16 particles with the Riesz repulsion 1/r² in a periodic 3D cell

16 identical classical particles lie in a periodic cell of volume 16, which is the primitive cell of an fcc lattice. They and their images interact by v(r) = 1/r², in a uniform neutralizing background. Enclose e₀, the least value of the energy per particle e.

Bounds are rounded outwards (lower ones down, upper ones up). Gaps come from the printed bounds.

The edges are 2.828, 2.828, 2.828, and the wave exp(2πik·x) with indices (n₁ n₂ n₃) has k² = q/16, where q = 3n₁² + 3n₂² + 3n₃² − 2n₁n₂ − 2n₁n₃ − 2n₂n₃. Take Ewald's split v = s + w with s = ∫ exp(−τr²) dτ over τ > π, and let a hat denote the Fourier transform. Then e = b + ½ Σ s(r) + ½ Σ m ŵ(k). The first sum is over a particle's partners and images, averaged over particles, and the second over k ≠ 0, with m = |Σ exp(2πik·x)|²/256. The constant is b = [−ŝ(0) − w(0)]/2 = −4.7124. Both sums are nonnegative, so e₀ ≥ −4.713.

A Bravais lattice fits if its reciprocal basis has integer indices with determinant ±16. The best found are:
basis | q | first three r (partners) | ½ Σ s | ½ Σ m ŵ | e, at most
(1 1 3) (2 3 2) (1 −2 −1) | 19, 19, 20 | 1.046 (4), 1.159 (4), 1.173 (2) | 0.0976 | 0.0868 | −4.528
(2 2 0) (1 −1 −2) (2 −1 1) | 16, 20, 20 | 1 (2), 1.118 (4), 1.146 (4) | 0.103 | 0.093 | −4.516
(0 2 2) (2 2 0) (1 0 3) | 16, 16, 24 | 1 (2), 1.118 (8), 1.414 (4) | 0.1083 | 0.1003 | −4.503
(2 0 2) (1 2 3) (1 2 −1) | 16, 20, 20 | 1 (4), 1.225 (8), 1.414 (4) | 0.1123 | 0.0972 | −4.502
None of 304 numerical descents beats the first.

Following Delsarte and Yudin, move a function g(x) = Σ g_k cos(2πk·x)/16 from the first sum to the second. Both stay nonnegative if g lies below s summed over images and g_k ≥ −ŵ(k), and the bound rises by [g₀ − g(0)]/2. Linear programs find g, and Taylor bounds on boxes prove the inequality. Gaps are relative to the 0.184 between b and the upper bound. Unused waves have g_k = 0, so their ½ Σ m ŵ is dropped, which is listed for the best trial on the same scale. The relaxed (dual) optimum can give an unused wave an impossible m ≤ −0.002, and the first with k² < 5.5 is named.
q up to | waves | lower bound | gap | dropped | violated | seconds
4 | 14 | −4.665 | 74% | 47% | m(2 1 1) = −0.22 | 0.2
11 | 50 | −4.641 | 61% | 47% | m(2 2 2) = −0.24 | 0.2
19 | 88 | −4.628 | 54% | 18% | m(4 2 2) = −0.11 | 0.3
36 | 258 | −4.544 | 8.7% | under 0.1% | m(4 4 3) = −0.062 | 0.3
56 | 458 | −4.542 | 7.6% | under 0.1% | m(5 5 3) = −0.023 | 0.8
76 | 724 | −4.542 | 7.6% | under 0.1% | m(5 5 1) = −0.014 | 1.4
So −4.542 ≤ e₀ ≤ −4.528.

Some waves of the best certificate, with m averaged over those related by symmetry (uncertified; 0 means zero within the solvers' tolerance):
indices | number | q | k | ŵ | ŵ + g_k | m, relaxed | m, trial
(1 1 1) | 8 | 3 | 0.433 | 2.02 | 2.14 | 0 | 0
(1 1 0) | 6 | 4 | 0.500 | 1.32 | 1.41 | 0 | 0
(2 1 1) | 12 | 8 | 0.707 | 0.339 | 0.328 | 0 | 0
(2 2 1) | 24 | 11 | 0.829 | 0.143 | 0.111 | 0 | 0
(2 2 2) | 8 | 12 | 0.866 | 0.109 | 0.0723 | 0 | 0
(2 2 0) | 6 | 16 | 1.000 | 0.0383 | 0.0023 | 0 | 0
(3 2 2) | 24 | 19 | 1.090 | 0.0182 | 0 | 0.12 | 0.25
(3 2 1) | 24 | 20 | 1.118 | 0.0142 | 0 | 0.26 | 0.17
(3 3 2) | 24 | 24 | 1.225 | 0.00549 | 0 | 0.13 | 0
(3 3 1) | 24 | 27 | 1.299 | 0.00273 | 0 | 0.050 | 0.083
(3 3 3) | 8 | 27 | 1.299 | 0.00273 | 0.0033 | 0 | 0
Over all waves, and from unrounded values, the trial's ½ Σ (ŵ + g_k) m is under 1% of the gap, and its pairs' s − g is the rest.

The infinite fcc crystal has e = −4.537. That lies within the enclosure, so no frustration is proved.